Uncertainty principles compared for a quadratic potential with a 1/r³ core in three dimensions

A particle in three dimensions has H = −∇² + V with V = r²/4 + 1/(4r³) (ħ²/2m = 1). E₀ is its lowest energy with angular momentum ℓ = 1. Find which inequalities for the kinetic energy T bound E₀, and how well.

Bounds are rounded outwards (lower ones down, upper ones up). Gaps and percentages come from the rounded numbers as printed.

Writing ψ = rYf(r), with Y a spherical harmonic, makes f a radial function in 5 dimensions, with ∇²f = f″ + 4f′/r and weight r⁴.

The radial field r^q has divergence (q + 4)r^(q − 1), so Cauchy–Schwarz gives 4T⟨r^(2q)⟩ ≥ (q + 4)²⟨r^(q − 1)⟩². The power means ⟨r^k⟩^(1/k) grow with k.

Hardy, q = −1. T ≥ (9/4)⟨1/r²⟩, so H ≥ U = r²/4 + 9/(4r²) + 1/(4r³), and
  r³(U − 61/40) = r⁵/4 − 61r³/40 + 9r/4 + 1/4 = r(r − 7/4)²(r²/4 + 7r/8 + 247/320) + (7/320)(r − 3)² + 89r/5120 + 17/320 ≥ 0
gives E₀ ≥ 61/40 = 1.525.

Coulomb, q = 0. With s = 1/⟨1/r⟩, T ≥ 4/s², while ⟨r²⟩ ≥ s² and ⟨1/r³⟩ ≥ 1/s³. So ⟨H⟩ ≥ F = s²/4 + 4/s² + 1/(4s³), and
  s³(F − 2) = s⁵/4 − 2s³ + 4s + 1/4 = s(s − 2)²(s²/4 + s + 1) + 1/4 ≥ 0
gives E₀ ≥ 2.

Heisenberg, q = 1. With s = √⟨r²⟩, T ≥ 25/(4s²), while ⟨r²⟩ = s² and ⟨1/r³⟩ ≥ 1/s³. So ⟨H⟩ ≥ F = s²/4 + 25/(4s²) + 1/(4s³), and
  s³(F − 5/2) = s⁵/4 − 5s³/2 + 25s/4 + 1/4 = s(s − 9/4)²(s²/4 + 9s/8 + 83/64) + (9/64)(s − 4/3)² + 61s/1024 ≥ 0
gives E₀ ≥ 5/2 = 2.5.

Upper bound. The mean energy of any trial state is at least E₀. Take f = φ = r² e^(−2r), so that f′/φ = 2/r − 2. Averaging over the normalized φ², ⟨rⁿ⁺¹⟩/⟨rⁿ⟩ = (n + 9)/4, so ⟨1/r³⟩ = 4/21, ⟨1/r²⟩ = 2/7, ⟨1/r⟩ = 1/2 and ⟨r²⟩ = 45/8. Then
  kinetic = ⟨4 − 8/r + 4/r²⟩ = 4 − 4 + 8/7 = 8/7
  potential = ⟨r²/4 + 1/(4r³)⟩ = 45/32 + 1/21 = 977/672
and E₀ ≤ 8/7 + 977/672 = 1745/672 < 2.597.

So 2.500 ≤ E₀ ≤ 2.597, a gap of 4.7% of the height above the bottom of the well (2.07). Numerically (uncertified) E₀ ≈ 2.5613. On the same scale the lower bounds 1.525, 2.000 and 2.500 miss it by 50%, 27% and 3.0%, and the upper by 1.7%.